Temple's bound with a proved gap for a 12-site piece of the triangular lattice in the Hubbard model

The sites, with one orbital each, lie on a triangular grid:

   1   2   3
 4       5   6   7
   8   9      10
        11  12

The 16 nearest-neighbour bonds are 1–2–3, 5–6–7, 8–9, 11–12, 1–4, 2–5, 3–5, 3–6, 4–8, 5–9, 6–10, 7–10, 9–11 and 10–12. The Hamiltonian is H = −t Σ hᵢⱼ + U Σ nᵢ↑nᵢ↓, where hᵢⱼ = Σσ (c†ᵢσ cⱼσ + h.c.) hops along a bond. Here t = −1 and U = 1, so energies are in units of |t|.

With six electrons and total spin 0, this finite lattice model has 15,730 multiplets, with energies E₀ ≤ E₁ ≤ …. We bound E₀ from both sides, using only products of the Hamiltonian with vectors.

Bounds are rounded outwards: lower ones (including Temple's ρ) down, and upper ones (the mean energies) up. Differences and percentages come from the printed numbers.

Temple's inequality says that a state with mean energy m and variance σ² gives E₀ ≥ m − σ²/(ρ − m), provided that m < ρ ≤ E₁. It follows from ⟨(H − E₀)(H − ρ)⟩ ≥ 0. A Ritz value for E₁ is an upper bound, so it can't serve as ρ. But the repulsion is positive, so no level Eⱼ falls as U grows, and at U = 0 all are known. The one-electron levels are −2.323, −1.704, −1.626, −1.326, −0.856, −0.609, −0.275, 0.794, 1.219, 1.705, 1.954 and 3.046. Listing their occupations from the lowest up, the free singlets begin:

level | occupations | energy
E₀ | 222 | −11.306
E₁ | 2211 | −11.006
E₂ | 2121 | −10.928
E₃ | 2202 | −10.706
E₄ | 2112 | −10.628
E₅ | 2022 | −10.550
E₆ | 22101 | −10.536
E₇ | 21201 | −10.458
E₈ | 1221 | −10.309

The free E₁ gives ρ = −11.006, but at U = 1 the best trial state has m = −10.612034, which is above it. So start from E₈ ≥ −10.309 and raise U in steps, with the start and the steps planned from the numerical low spectrum up to the final U. Eⱼ ≥ x means that at most j levels lie below x, so finding i of them in a window under x leaves at most j − i below the window, there and at all larger U. Residuals verify each value to 10⁻⁴ (0.6 s in all, without the planning).

U | known | eigenvalues found below that | conclusion
0.15 | E₈ ≥ −10.309 | −10.3333 | E₇ ≥ −10.334
0.25 | E₇ ≥ −10.334 | −10.3426, −10.3454 | E₅ ≥ −10.346
0.35 | E₅ ≥ −10.346 | −10.3566 | E₄ ≥ −10.357
0.45 | E₄ ≥ −10.357 | −10.3743 | E₃ ≥ −10.375
0.7 | E₃ ≥ −10.375 | −10.40993 | E₂ ≥ −10.411
0.8 | E₂ ≥ −10.411 | −10.4357 | E₁ ≥ −10.436

So ρ = −10.436 is valid at U = 1, whereas such a chain from E₅ or E₇ is estimated to end near −10.70. The trial states are Lanczos vectors grown from the free ground singlet, which has Σ⟨nᵢ↑nᵢ↓⟩ = 2×0.039 + 0.079 + 0.076 + 0.038 + 0.138 + 0.007 + 0.053 + 0.112 + 0.109 + 0.051 + 0.077 = 0.818, and so m ≈ −11.306 + 1×0.818. The tridiagonal matrix begins with −10.49, −4.79, −4.42, −1.55, 0.13 on its diagonal and 0.72, 2.53, 3.56, 4.83 beside it. Lehmann's bound is Temple's for the vector of the same Krylov space that makes it highest. Widths are shares of the 0.124 that m gains in all.

Lanczos steps | m ≥ E₀ | σ² | ρ − m | Temple | width | Lehmann | width
0 | −10.488 | 0.518 | 0.052 | −20.5 | 8074% | −20.5 | 8074%
1 | −10.577 | 0.0972 | 0.141 | −11.27 | 559% | −11.17 | 478%
2 | −10.596 | 0.0470 | 0.160 | −10.89 | 237% | −10.79 | 156%
3 | −10.603 | 0.0252 | 0.167 | −10.76 | 127% | −10.685 | 66%
4 | −10.6073 | 0.01213 | 0.1713 | −10.679 | 58% | −10.644 | 30%
6 | −10.610 | 0.00587 | 0.174 | −10.644 | 27% | −10.623 | 10%
8 | −10.6113 | 0.00214 | 0.1753 | −10.624 | 10% | −10.6159 | 3.7%
10 | −10.6117 | 0.000688 | 0.1757 | −10.6157 | 3.2% | −10.6133 | 1.3%
12 | −10.61191 | 0.000278 | 0.17591 | −10.6135 | 1.3% | −10.61248 | 0.46%
15 | −10.61199 | 0.000099 | 0.17599 | −10.61256 | 0.46% | −10.61215 | 0.13%
20 | −10.612034 | 0.000018 | 0.176034 | −10.61214 | 0.085% | −10.612058 | 0.019%

Taking E₀ ≈ −10.612034, after two steps the upper bound is off by 0.016 and Temple's by 0.28. The inequality allows the admixed states to sit at ρ, 0.176 above E₀, while their typical excitation energy σ²/(m − E₀) is 0.0470/0.016 ≈ 2.9. The numerical E₁ ≈ −10.317 in place of ρ would narrow Temple's last bracket by a factor of 1.68. Temple's last bound is −10.61214, and Lehmann's best gives −10.612058 ≤ E₀ ≤ −10.612034. This singlet is nondegenerate, with the next at least 0.176034 higher.